Lower bounds from smaller clusters, for a biexciton with hole masses 5 and 1 and electron masses 10 and 2 in a plane

Four point charges move in a continuous plane, with H = Σ pᵢ²/2mᵢ + Σᵢ<ⱼ qᵢqⱼ/rᵢⱼ and ħ = 1. Particles 1 to 4 have charges −1, +1, −1, +1 and masses 10, 5, 2, 1. E is the bottom of the spectrum, at zero total momentum. Labels such as 12 name groups of particles. Bound E by splitting H.

Bounds are rounded outwards (lower ones down, upper ones up). Gaps, and percentages of them, come from the printed numbers.

If H is split into pieces, E is at least the sum of their ground energies. An attraction −g/r with kinetic energy νk²/2, where the momentum k is conjugate to the separation, has the ground energy −2g²/ν. An isolated pair has ν = 1/mᵢ + 1/mⱼ:
attracting pairs | g | ν | energy alone
12 | 1 | 0.3 | −20/3
14 | 1 | 1.1 | −20/11
23 | 1 | 0.7 | −20/7
34 | 1 | 1.5 | −4/3

Drop the repulsions (13, 24) and divide each particle's kinetic energy equally among its attractions. Rounded down, the pairs get ν₁₂ = 0.15; ν₁₄ = 0.55; ν₂₃ = 0.35; ν₃₄ = 0.75, so E ≥ −2[1/0.15 + 1/0.55 + 1/0.35 + 1/0.75] ≥ −25.351. Better, particle 1 gives all to 12; 2 gives all to 12; 3 gives all to 23; 4 gives 0.5 to 14 and 0.5 to 34. Then ν₁₂ = 0.3; ν₁₄ = ν₂₃ = ν₃₄ = 0.5, and E ≥ −2[1/0.3 + 3 × 1/0.5] ≥ −18.667.

At zero total momentum p₁ can be eliminated, and any combination Σcₙpₙ with cⱼ − cᵢ = 1 (and c₁ = 0) is conjugate to the separation of i and j. A semidefinite program picks
k₁₂ = p₂ + 0.519p₃ + 0.32p₄, ν₁₂ = 0.287
k₁₄ = 0.053p₂ + 0.181p₃ + p₄, ν₁₄ = 0.704
k₂₃ = −0.134p₂ + 0.866p₃ + 0.214p₄, ν₂₃ = 0.544
k₃₄ = −0.027p₂ − 0.341p₃ + 0.659p₄, ν₃₄ = 0.784
To three decimals, Σνk² is 0.299p₂² + 0.6p₃² + 1.099p₄² + 0.2p₂·p₃ + 0.199p₂·p₄ + 0.199p₃·p₄, and twice the kinetic energy is 0.3p₂² + 0.6p₃² + 1.1p₄² + 0.2p₂·p₃ + 0.2p₂·p₄ + 0.2p₃·p₄. Unrounded, the latter minus the former is positive semidefinite. So E ≥ −2[1/0.287 + 1/0.704 + 1/0.544 + 1/0.784] ≥ −16.038.

A triple can also keep part of a repulsion. Each takes a positive part of the kinetic form, which fixes its three ν (rounded here, with their shares of the isolated values; the rest of each is spent in triples that lack that pair). Its energy is at least inf (hφ)/φ for its Hamiltonian h and any φ > 0 (Barta). Here log φ is a polynomial of 255 terms in compactified distances, and Bernstein expansions verify the infimum. With optimized shares:
124: potential −0.45/r₁₂ − 0.86/r₁₄ + 0.84/r₂₄, with ν₁₂ = 0.1344 (45%), ν₁₄ = 0.4819 (44%), ν₂₄ = 0.3220 (27%). Its pair 14 alone would have −3.070, and the triple is above −3.1135.
123: potential −0.55/r₁₂ − 0.87/r₂₃ + 0.9/r₁₃, with ν₁₂ = 0.1652 (55%), ν₂₃ = 0.4310 (62%), ν₁₃ = 0.2035 (34%). Its pair 12 alone would have −3.662, and the triple is above −3.7619.
234: potential −0.13/r₂₃ − 0.55/r₃₄ + 0.16/r₂₄, with ν₂₃ = 0.1755 (25%), ν₃₄ = 0.7073 (47%), ν₂₄ = 0.2053 (17%). Its pair 34 alone would have −0.8554, and the triple is above −0.8724.
134: potential −0.14/r₁₄ − 0.45/r₃₄ + 0.1/r₁₃, with ν₁₄ = 0.3538 (32%), ν₃₄ = 0.6250 (42%), ν₁₃ = 0.0545 (9.1%). Its pair 34 alone would have −0.6480, and the triple is above −0.7882, by a smaller φ of 71 terms.
So E ≥ −3.1135 − 3.7619 − 0.8724 − 0.7882 ≥ −8.536.

From above, 200 correlated Gaussians give E ≤ −8.012, in ball arithmetic. Relative to that energy:
pieces | E ≥ | gap | seconds
pairs, equal shares | −25.351 | 216% | –
pairs, tuned shares | −18.667 | 133% | –
pairs, mixed momenta | −16.038 | 100% | 0.04
triples | −8.536 | 6.5% | 230
Thus −8.536 ≤ E ≤ −8.012, from the row for triples. Triples close 93% of the gap that pairs leave.

The rest is uncertified. The triples' own trial energies add up to −8.362, so up to about 33% of their gap comes from bounding them, and the rest from the splitting. With the repulsions dropped, the best triples would give about −15.5. In the Gaussian state the repulsion is 0.889 (13) and 0.836 (24), or 21% of the pairs' gap of 8.026. Each triple's mean in that state exceeds its bound. The last column is the loss, relative to |E|, of the best splitting without that triple and its copies.
triple | mean | excess, over all copies | loss without it
124 | −2.9165 | 0.1970 | 16%
123 | −3.6223 | 0.1396 | 28%
234 | −0.8107 | 0.0617 | 1.9%
134 | −0.6631 | 0.1251 | 0.81%

The relaxations' optimal ⟨1/r⟩, beside the Gaussian state's:
pairs | coupling | pairs' optimum | triples' optimum | Gaussians
12 | −1 | 13.9 | 12 | 13.2
13 | +1 | dropped | 1.8 | 0.889
14 | −1 | 5.68 | 2.3 | 0.886
23 | −1 | 7.35 | 2.6 | 0.983
24 | +1 | dropped | 1.5 | 0.836
34 | −1 | 5.10 | 2.9 | 2.66